Bounding an observable with 2-RDM conditions: 7 electrons in 6 orbitals of the cyanomethyl radical with its C1–C2–N angle at 160°

The cyanomethyl radical (C₂H₂N, SMILES [CH2]C#N, with its heavy atoms numbered from the left), with its C1–C2–N angle set to 160°. Bond lengths in Å: C1–C2 1.35; C2–N 1.16. We keep 7 electrons in 6 atom-centred combinations of ROHF/6-31G orbitals of the doublet, and freeze the other 14. They are 1 = sp(C1→C2), 2 = sp(C2→C1), 3 = sp(N), 4 = p(C2), 5 = p(N), 6 = p(C1).

H = Σ h_pq E_pq + ½ Σ (pq|rs)(E_pq E_rs − δ_qr E_ps), where E_pq = a_p†a_q + b_p†b_q, and a and b annihilate up and down electrons. Our bounds are for this finite model, defined by these rounded integrals, with h_pq = h_qp, (pq|rs) = (qp|rs) = (rs|pq) and all others zero. Repulsion integrals under 2 were replaced by their mean field. All energies are in millihartree.
h11 = −2571, h22 = −2962, h33 = −2996, h44 = −2753, h55 = −2851, h66 = −2227, h12 = −625, h13 = −11, h23 = 24, h45 = −134, h46 = −119, h56 = −9
(11|11) = 830, (11|22) = 548, (11|33) = 207, (11|44) = 407, (11|55) = 231, (11|66) = 604, (22|22) = 865, (22|33) = 286, (22|44) = 655, (22|55) = 327, (22|66) = 398, (33|33) = 771, (33|44) = 321, (33|55) = 664, (33|66) = 181, (44|44) = 654, (44|55) = 374, (44|66) = 326, (55|55) = 740, (55|66) = 200, (66|66) = 590
(12|12) = 14, (14|14) = 3, (16|16) = 68, (23|23) = 2, (24|24) = 91, (25|25) = 2, (26|26) = 3, (34|34) = 3, (35|35) = 97, (45|45) = 6, (46|46) = 4
(11|12) = 10, (11|13) = −7, (11|23) = 12, (11|45) = −11, (11|46) = 2, (11|56) = 9, (22|12) = 17, (22|13) = −7, (22|23) = 23, (22|45) = −21, (22|46) = 2, (22|56) = 3, (33|13) = 3, (33|23) = −3, (33|45) = −20, (33|46) = −7, (33|56) = 11, (44|12) = 3, (44|13) = −7, (44|23) = 11, (44|45) = −9, (44|46) = −6, (44|56) = 2, (55|23) = −2, (55|45) = −13, (55|46) = −9, (55|56) = 12, (66|12) = −6, (66|13) = −6, (66|23) = 7, (66|45) = −7, (66|46) = −4, (66|56) = 8
(12|46) = 5, (14|16) = 7, (14|24) = 6, (14|26) = 3, (14|35) = 2, (16|24) = 24, (16|25) = −3, (16|26) = 4, (16|35) = 2, (24|25) = −10, (24|26) = 8, (24|34) = −7, (24|35) = 7, (25|35) = −6, (34|35) = −10, (35|36) = 2

We want two-sided bounds on A = d5, the probability that p(N) is doubly occupied, in the lowest doublet. Which conditions matter for it? The variational 2-RDM (two-electron reduced density matrix) lower bound, or bootstrap, is a semidefinite program. Its unknowns are the one- and two-body moments (expectation values), and it minimizes ⟨H⟩ under conditions that the true state meets. The moments that it finds, the minimizer, need not be those of any state. They can be taken real, and averaged over spin rotations and the changes of orbitals' signs that leave H unchanged. For an open shell, averaging over rotations makes the program smaller but the bound weaker. We start with the sum rules ⟨N⟩ = 7, ⟨E_pq N⟩ = 7⟨E_pq⟩ and ⟨S²⟩ = ¾, and with ⟨O†O⟩ ≥ 0 for every O that removes two electrons (the P condition), adds two (Q) or moves one (G). To bound A, we minimize ⟨A⟩ or ⟨−A⟩ instead, with the ceiling ⟨H⟩ ≤ −12836.93, which is just above the energy of the trial state. At each step we try further conditions, going on to larger ones, up to a limit, if none gains much. We shortlist them by their results, and from that list keep the cheapest that narrows the range at least three quarters as much as the best. Tables also give the gain in the energy bound.

For orbital 1, say, α1 = a1†a1, β1 = b1†b1, α1′ = 1 − α1, n1 = E11, m1 = 2 − n1, q1 = n1 − 1, S1 is its spin, and z1, s1 and d1 project on zero, single and double occupation. A configuration lists the number of electrons in each orbital. We compare with a trial state, here the lowest doublet eigenvector, at −12836.936. Its main configurations, with their weights rounded down, are 112111 33.0%, 022111 14.6%, 202111 11.3%, 112021 7.4%, 112201 6.0%, 022021 3.7%. Numbers are computed in floating point unless they are called proved. Proved bounds are rounded outwards. Unproved energies and gains can be off by 1 in their last digit, as we round them so that they add up. Working uses the printed numbers, an expectation value given without working uses the unrounded moments, and a 0 may be a small number rounded.

The trial state has ⟨A⟩ = 0.1629. Adding λA to H, made Hermitian, would change its energy by λ⟨A⟩ − ½χλ² to second order, with χ = 0.517 per hartree. So actual states with a small extra energy g can shift ⟨A⟩ by about √(2χg). P, Q and G bound the energy by −12845.655, which is g = 8.725 below the ceiling, and that suggests a range of ±0.0950. Diagonalizing H + λA for all λ shows that actual doublet states within that g shift it by −0.0837 and +0.1043 at most.

Step 1. The range is 0.0759 to 0.2626, a width of 0.1867. We always look at the end that is further from the trial state's value. Here that is the upper end, the minimizer of ⟨−A⟩. We show a few of the moments, rounded, in units of 10⁻⁴. We mostly pick ones that differ a lot from the trial state's, or that A or a test below depends on.
moment | meaning | trial state | minimizer
d5 | p(N) doubly occupied | 1629 | 2626
q4 | excess electrons in p(C2) | −118 | −1015
q5 | excess electrons in p(N) | 420 | 1695
S1·S2 | spin correlation of sp(C1→C2) and sp(C2→C1) | −4111 | −4175
S1·S6 | spin correlation of sp(C1→C2) and p(C1) | 207 | 355
E54 | an electron from p(C2) to p(N) | 7867 | 8372
E54n5 | an electron from p(C2) to p(N), times electrons in p(N) | 4220 | 5240
Against the trial state, the minimizer changes the terms of H that move no electrons by +3.35. Among the others, it saves most on moving an electron from p(C2) to p(N) (−21.87).

In the first two steps we search separately for broken equations ⟨[H, E_pq]⟩ = 0, and may reserve a numbered test for one of them, even if other kinds of test promise more. To find the other numbered tests, we scan thousands of simple inequalities at the minimizer, and pick a few that it breaks, favouring short ones with a large estimated gain.

(1) An eigenstate's energy doesn't change to first order when p(N) is rotated into p(C2), so ⟨[H, E45]⟩ = 0. We write out the commutator's largest terms, with the moments as plain numbers, and add the others last.
⟨[H, E45]⟩ = ⟨404 E54 − 354 E54n5 − 268 E54m4 + 89 E24E52 − 209 q5 + 209 q4 + 328 E54q2 + …⟩ = 404(0.8372) − 354(0.524) − 268(0.4887) + 89(−0.4486) − 209(0.1695) + 209(−0.1015) + 328(0.0553) + (−25.1) ≈ −81.76, which is impossible.

Erdahl's T2 condition is ⟨O†O + OO†⟩ ≥ 0 for any sum O of products of a creator followed by two annihilators. The three-body terms cancel.
(2) This tests the amplitude for moving an electron from sp(N) to sp(C2→C1) with the T2 operators u = E61a2, v = E62a1 and w = E61a3, writing (u,v) for ⟨u†v + vu†⟩.
(u,u) = ⟨½ + ½ q1q2 − ½ q1q6 − ½ q2q6 − 2 S1·S6⟩ = 2137
(v,v) = ⟨½ + ½ q1q2 − ½ q1q6 − ½ q2q6 − 2 S2·S6⟩ = 3559
(w,w) = ⟨½ + ½ q1 − ½ q6 − ½ q1m3 − ½ q1q6 + ½ m3q6 − 2 S1·S6⟩ = 4492
(u,v) = ⟨−¼ − ¼ q1q2 + ¼ q1q6 + ¼ q2q6 − S1·S2 + S1·S6 + S2·S6⟩ = 2751
(u,w) = ⟨½ E23q1 − ½ E23q6⟩ = −271
(v,w) = ⟨½ E13E21 − ½ E63E26⟩ = 515
For O = 13u − 10v + 2w, (O,O) = 169(2137) + 100(3559) + 4(4492) − 260(2751) + 52(−271) − 40(515) = −14931, which is impossible. The trial state gives 13685.

T1 is like T2, but for products of three annihilators. Braces limit O to some orbitals. Three sets in braces give the orbitals for each of O's three factors. Doublet or quartet limits O to that spin. A triangle inequality says that the probabilities of an occupation pattern on three spin orbitals and of its opposite have a nonnegative sum. The Brillouin conditions are ⟨[H, E_pq]⟩ = 0, which holds in any eigenstate.
A condition's cost is its number of Lagrange multipliers: one for an equation or inequality, and r(r + 1)/2 for each spin block with r rows, which makes 2034 for P, Q and G.
To search for good orbitals for a type of condition, we estimate the gains of many choices for the end that we look at, solve with up to three of the most promising, and list the best for that end. Other candidates may just take the orbitals of a numbered test. In all we solve with 15 conditions, and list 9.
condition | cost | energy gain | least ⟨A⟩ | greatest ⟨A⟩ | width
(1) alone | 1 | 0.000 | 0.0950 | 0.2293 | 0.1343
(2) with any coefficients | 6 | 0.373 | 0.0777 | 0.2604 | 0.1827
T2 on {6}†{1}{2,3} | 13 | 0.709 | 0.0793 | 0.2583 | 0.1790
Brillouin conditions | 15 | 0.000 | 0.1102 | 0.2203 | 0.1101
T2 on {4,6}†{1}{1,2,3} | 65 | 0.916 | 0.0809 | 0.2575 | 0.1766
doublet T2 on {4,5,6}†{1}{2,3} | 78 | 1.045 | 0.0830 | 0.2573 | 0.1743
T1 on {1,2,3,6} | 220 | 1.519 | 0.0833 | 0.2534 | 0.1701
doublet T1 on {4,6}{1,4,6}{2,4,5,6} | 253 | 2.154 | 0.0871 | 0.2506 | 0.1635
all triangle inequalities | 440 | 0.000 | 0.0760 | 0.2626 | 0.1866
The Brillouin conditions close 0% of the energy gap, but 41% of the range. We keep the Brillouin conditions.

Step 2. We look at the upper end, the minimizer of ⟨−A⟩.
moment | meaning | trial state | minimizer
d5 | p(N) doubly occupied | 1629 | 2203
s5 | p(N) singly occupied | 7163 | 6327
S1·S6 | spin correlation of sp(C1→C2) and p(C1) | 207 | 355
S4·S6 | spin correlation of p(C2) and p(C1) | −1898 | −1270
E54 | an electron from p(C2) to p(N) | 7867 | 8524

(3) This tests the amplitude for moving an electron from sp(N) to sp(C2→C1) with the T1 operators u = a1a2b6, v = a1b2a6 and w = a1a3b6.
(u,u) = ⟨α1α2β6 + α1′α2′β6′⟩ = ⟨¼ + ¼ q1q2 + ¼ q1q6 + ¼ q2q6 + ⅓ S1·S2 − ⅓ S1·S6 − ⅓ S2·S6⟩ = 22
(v,v) = ⟨α1β2α6 + α1′β2′α6′⟩ = ⟨¼ + ¼ q1q2 + ¼ q1q6 + ¼ q2q6 − ⅓ S1·S2 + ⅓ S1·S6 − ⅓ S2·S6⟩ = 3039
(w,w) = ⟨α1α3β6 + α1′α3′β6′⟩ = ⟨¼ + ¼ q1 + ¼ q6 − ¼ q1m3 + ¼ q1q6 − ¼ m3q6 + ⅓ S1·S3 − ⅓ S1·S6 − ⅓ S3·S6⟩ = 2043
(u,v) = ⟨−a2†b6†b2a6⟩ = ⟨⅔ S2·S6⟩ = −241
(u,w) = ⟨−a2†a3 + a2†a3α1 + a2†a3β6⟩ = ⟨⅙ E23q1 + ⅓ E23q6 − ⅙ E13E21 + ⅙ E63E26⟩ = −197
(v,w) = ⟨−a6†b2†b6a3⟩ = ⟨−⅙ E23 − ⅙ E23q6 − ⅓ E63E26⟩ = −18
For O = 12u + v + w, (O,O) = 144(22) + 3039 + 2043 + 24(−241) + 24(−197) + 2(−18) = −2298, which is impossible. The trial state gives 1024.

T2′ extends T2 by letting each of its two squares add its own single annihilators, on any of the same orbitals, to O. We can ask that a few orbitals have a positive reduced density matrix, with only the electron numbers and spins that the other orbitals can complete. Its higher moments are new unknowns, shared with any other condition on those orbitals.
We solve with 13 conditions, and list 7.
condition | cost | energy gain | least ⟨A⟩ | greatest ⟨A⟩ | width
(3) alone | 1 | 0.931 | 0.1130 | 0.2170 | 0.1040
(3) with any coefficients | 6 | 0.964 | 0.1132 | 0.2168 | 0.1036
T2′ on {1,2} | 81 | 0.000 | 0.1102 | 0.2203 | 0.1101
density matrices of {1,2,3}, {1,2,6} and {4,5,6} | 312 | 3.880 | 0.1238 | 0.2066 | 0.0828
T2 on {1,2,3,6}†{2}{1,3,6} | 378 | 1.085 | 0.1136 | 0.2164 | 0.1028
T2′ on {1,2,6}†{1,6}{2,6} | 423 | 0.615 | 0.1117 | 0.2180 | 0.1063
all triangle inequalities | 440 | 0.000 | 0.1102 | 0.2203 | 0.1101
We keep the density matrices of {1,2,3}, {1,2,6} and {4,5,6}.

Step 3. We look at the upper end, the minimizer of ⟨−A⟩.
moment | meaning | trial state | minimizer
d5 | p(N) doubly occupied | 1629 | 2066
q1q6 | excess electrons in sp(C1→C2) times excess electrons in p(C1) | −278 | −332
S1·S2 | spin correlation of sp(C1→C2) and sp(C2→C1) | −4111 | −4134
S4·S6 | spin correlation of p(C2) and p(C1) | −1898 | −1374
E54 | an electron from p(C2) to p(N) | 7867 | 8418

(4) This tests the amplitude for moving an electron from sp(N) to sp(C1→C2) with the T1 operators u = a1a2b6, v = b1a2a6 and w = a2a3b6.
(u,u) = ⟨α1α2β6 + α1′α2′β6′⟩ = ⟨¼ + ¼ q1q2 + ¼ q1q6 + ¼ q2q6 + ⅓ S1·S2 − ⅓ S1·S6 − ⅓ S2·S6⟩ = 21
(v,v) = ⟨β1α2α6 + β1′α2′α6′⟩ = ⟨¼ + ¼ q1q2 + ¼ q1q6 + ¼ q2q6 − ⅓ S1·S2 − ⅓ S1·S6 + ⅓ S2·S6⟩ = 2637
(w,w) = ⟨α2α3β6 + α2′α3′β6′⟩ = ⟨¼ + ¼ q2 + ¼ q6 − ¼ q2m3 + ¼ q2q6 − ¼ m3q6 + ⅓ S2·S3 − ⅓ S2·S6 − ⅓ S3·S6⟩ = 2653
(u,v) = ⟨−a1†b6†b1a6⟩ = ⟨⅔ S1·S6⟩ = 144
(u,w) = ⟨a1†a3 − a1†a3α2 − a1†a3β6⟩ = ⟨−⅙ E13q2 − ⅓ E13q6 + ⅙ E23E12 − ⅙ E63E16⟩ = −224
(v,w) = ⟨a6†b1†b6a3⟩ = ⟨⅙ E13 + ⅙ E13q6 + ⅓ E63E16⟩ = 14
For O = 15u − v + w, (O,O) = 225(21) + 2637 + 2653 − 30(144) + 30(−224) − 2(14) = −1053, which is impossible. The trial state gives 1227.

(5) This tests the amplitude for moving an electron from sp(C1→C2) to sp(C2→C1) with the T2 operators u = b2†a1a2, v = b3†a2a3 and w = b4†a1a4.
(u,u) = ⟨α1α2β2′ + α1′α2′β2⟩ = ⟨½ s2 + ⅔ S1·S2⟩ = ½(5570) + ⅔(−4134) = 29
(v,v) = ⟨α2α3β3′ + α2′α3′β3⟩ = ⟨½ m3 − z3 + ⅔ S2·S3⟩ = ½(155) − 17 + ⅔(−37) ≈ 36
(w,w) = ⟨α1α4β4′ + α1′α4′β4⟩ = ⟨½ s4 + ⅔ S1·S4⟩ = ½(6035) + ⅔(−254) ≈ 2848
(u,v) = ⟨a3†b2†b3a1⟩ = ⟨−⅙ E21m3 + ⅓ E23E31⟩ = −⅙(77) + ⅓(−52) ≈ −30
(u,w) = ⟨−a2†b4†b2a4⟩ = ⟨⅔ S2·S4⟩ = ⅔(246) = 164
(v,w) = 0
For O = 17u + 13v − w, (O,O) = 289(29) + 169(36) + 2848 + 442(−30) − 34(164) − 26(0) = −1523, which is impossible. The trial state gives 3313.

We solve with 27 conditions, and list 10. From a long list like this one we also drop some at random, but never the best of all for that end.
condition | cost | energy gain | least ⟨A⟩ | greatest ⟨A⟩ | width
(4) with any coefficients | 6 | 0.147 | 0.1244 | 0.2059 | 0.0815
T1 on {2}{6}{1,3} | 13 | 0.160 | 0.1244 | 0.2059 | 0.0815
T1 on {1}{1,2,3}{4,5,6} | 141 | 1.196 | 0.1291 | 0.2011 | 0.0720
T2 on {2,3,4}†{1,3}{2,4} | 378 | 0.246 | 0.1255 | 0.2063 | 0.0808
density matrices of {1,2,4}, {1,2,5}, {1,3,4} and {2,3,6} | 416 | 0.979 | 0.1290 | 0.2036 | 0.0746
density matrix of {1,2,4,5} | 846 | 1.787 | 0.1320 | 0.1987 | 0.0667
T1 on {1,2,4,5,6} | 875 | 1.416 | 0.1303 | 0.2010 | 0.0707
quartet T2 on {1,2,3,4,5,6}†{1,2,4}{2,3,4,5} | 1485 | 0.841 | 0.1271 | 0.2031 | 0.0760
all of T1 | 2695 | 3.093 | 0.1400 | 0.1901 | 0.0501
T2′ on {1,2,5,6} | 2928 | 0.770 | 0.1267 | 0.2032 | 0.0765
We keep all of T1.

Step 4. We look at the upper end, the minimizer of ⟨−A⟩.
moment | meaning | trial state | minimizer
d5 | p(N) doubly occupied | 1629 | 1901
s5 | p(N) singly occupied | 7163 | 6747
S4·S6 | spin correlation of p(C2) and p(C1) | −1898 | −1569
E54 | an electron from p(C2) to p(N) | 7867 | 8232
E65 | an electron from p(N) to p(C1) | −100 | −189

The stability condition is ⟨[O†, [H, O]]⟩ ≥ 0 for every combination O of the E_pq, which keeps N and S and so can't lower the energy.
We solve with 18 conditions, and list 10.
condition | cost | energy gain | least ⟨A⟩ | greatest ⟨A⟩ | width
T2 on {1,2,3,5}†{6}{2,3,6} | 246 | 0.024 | 0.1402 | 0.1901 | 0.0499
T2 on {2,3,6} | 423 | 0.023 | 0.1402 | 0.1901 | 0.0499
stability condition | 666 | 0.000 | 0.1400 | 0.1901 | 0.0501
density matrix of {1,4,5,6} | 846 | 0.547 | 0.1433 | 0.1844 | 0.0411
T1 on {1,2,3,4,5} | 875 | 0.000 | 0.1400 | 0.1901 | 0.0501
quartet T2 on {1,2,3,4,5,6}†{1,4,5,6}{2,4,5,6} | 1830 | 0.057 | 0.1401 | 0.1893 | 0.0492
T2 on {2,4,5,6}†{1,2,3}{1,2,4} | 1896 | 0.073 | 0.1406 | 0.1897 | 0.0491
T2′ on {3,5,6}†{1,3,4,6}{2,4,5,6} | 5436 | 0.033 | 0.1403 | 0.1899 | 0.0496
T2 on {1,2,3,5,6} | 9150 | 0.129 | 0.1409 | 0.1894 | 0.0485
T2′ on {1,3,4,5,6}†{1,4,5,6}{2,3,4,6} | 13773 | 1.063 | 0.1474 | 0.1785 | 0.0311
We keep T2′ on {1,3,4,5,6}†{1,4,5,6}{2,3,4,6}.

For comparison, we add whole conditions to P, Q and G in place of ours.
condition | cost | energy gap | width | width with the Brillouin conditions too
all of T1 | 2695 | 2.059 | 0.0920 | 0.0539
all of T2′ | 30201 | 0.189 | 0.0284 | 0.0165

For the member of the multiplet with Sz = S, which S₊ annihilates, instead of the average over rotations, P, Q and G alone would cost 5772 and leave an energy gap of 2.692.

For the conditions that we kept, the Lagrange multipliers write A and −A as constants plus terms with nonnegative expectation values (sum-of-squares certificates, too long to print). Rounding them and the trial state, checking in exact arithmetic and rounding the result outwards proves 0.1474 ≤ ⟨A⟩ ≤ 0.1785.